A ±J spin glass on the Shastry–Sutherland lattice, repeating every 24 sites

The infinite Shastry–Sutherland lattice has sites (1,−2), (−2,−1), (2,1), (−1,2), repeated with periods (6,0) and (0,6), with metric R² = x² + y². Spins σ = ±1 have H = −Σ J σσ′, with bonds on the pairs at R² = 8 and those at 10. The couplings have periods (18,0) and (0,12). A cell's sites are a (1,−2), b (7,−2), c (13,−2), d (−2,−1), e (4,−1), f (10,−1), g (2,1), h (8,1), i (14,1), j (−1,2), k (5,2), l (11,2), m (1,4), n (7,4), o (13,4), p (−2,5), q (4,5), r (10,5), s (2,7), t (8,7), u (14,7), v (−1,8), w (5,8), x (11,8). Two letters name a bond, which may cross into the next cell. Unless listed, J = 1.

Sample 1: J = −1 on bh, cu, dj, pu, rx, tw, tx.
Sample 2: J = −1 on ad, ag, as, bw, cf, eg, gk, hn, ij, jm, mq, nr, nt, uv, ux.
Sample 3: J = −1 on ae, bh, bt, cf, di, kn, mp, ms, nt, pu, qs, qw, sv, sw, ux.
Sample 4: J = −1 on ag, di, ew, il, io, qs, sw.

Bound each sample's ground-state energy per cell, E₀, over all configurations of the infinite lattice.

Per cell, E = −S + 2W, where S is the sum of the strengths |J|, and W is that sum over the broken (positive) terms. A loop with a negative product of J is frustrated: it must break a bond. If such loops are weighted so that those through each term add to at most its strength, their total weight is at most W. Those tried here repeat no letter, and loops must close in the infinite lattice.

Sample 1 has S = 60. Its shortest candidates have 3 terms (bfh, btw, cux, dij, opu, puv), and the best weights give W ≥ 5. Breaking bf, bt, cu, di, pu in every cell would pay for these, but gives adjg no break. Allowing up to 4, 5, 6, 7 terms (16, 34, 76, 174 candidates) gives 13/2, 13/2, 13/2, 7.
The certificate puts weight 1 on dij, bfxt, bekh, nqwt; 1/2 on cux, opu, puv, cdvu, orxu, cdvporx. So E₀ ≥ −60 + 2·7 = −46.
Setting σ = +1 on the whole cell breaks bh, cu, dj, pu, rx, tw, tx, so W = 7 and E₀ = −46. The shortest loops proved 71% of W.

Sample 2 has S = 60. Its shortest candidates have 3 terms (adv, asv, bew, btw, cfx, cux, dij, gjm, hkn, jmp, mqs, puv), and the best weights give W ≥ 8. Breaking av, bw, cx, di, hk, jm, mq, pu in every cell would pay for these, but gives aews no break. Allowing up to 4, 5 terms (22, 50 candidates) gives 10, 11.
The certificate puts weight 1 on cfx, dij, orxu; 1/2 on asv, adv, btw, bew, gjm, jmp, puv, aews, cdvu, hkqn, mqws, nqwt, beknh, gkqsm, hknrl, mpvsq. So E₀ ≥ −60 + 2·11 = −38.
Setting σ = +1 only on a, e, k, n, q, w breaks av, be, cf, hk, ij, jm, qs, sw, tw, uv, ux, so W = 11 and E₀ = −38. The shortest loops proved 73% of W.

Sample 3 has S = 60. Its shortest candidates have 3 terms (aeg, asv, bfh, btw, cdi, cfx, cux, dij, hkn, jmp, knq, nrt, opu, puv, qsw), and the best weights give W ≥ 11. Breaking ae, as, bf, bt, cx, di, jm, kn, nr, pu, qs in every cell would pay for these, but gives bekh no break. Allowing up to 4 terms (27 candidates) gives 12.
The certificate puts weight 1 on asv, aeg, btw, bfh, cdi, cfx, hkn, jmp, nrt, puv, qsw, orxu. So E₀ ≥ −60 + 2·12 = −36.
Setting σ = +1 only on s breaks ae, as, bh, bt, cf, di, kn, mp, nt, pu, qw, ux, so W = 12 and E₀ = −36. The shortest loops proved 92% of W. A ground state can break terms with spare strength only at zero density, and here these are ad, be, cu, dj, dv, ek, ew, fl, gj, gk, gm, hl, ij, il, io, kq, lo, lr, mq, ms, nq, op, tx.

Sample 4 has S = 60. Its shortest candidates have 3 terms (aeg, bew, cdi, dij, mqs), and the best weights give W ≥ 4. Breaking ae, be, di, mq in every cell would pay for these, but gives adjg no break. Allowing up to 4, 5 terms (11, 25 candidates) gives 5, 6.
The certificate puts weight 1 on cdi, ijpo; 1/2 on aeg, adjg, bewt, mqws, aebws, bhkew, gkqsm, mpvsq. So E₀ ≥ −60 + 2·6 = −48.
Setting σ = +1 only on i breaks ag, ci, ew, ij, qs, sw, so W = 6 and E₀ = −48. The shortest loops proved 67% of W.

All this took 0.6 s, with the cell's loops already listed.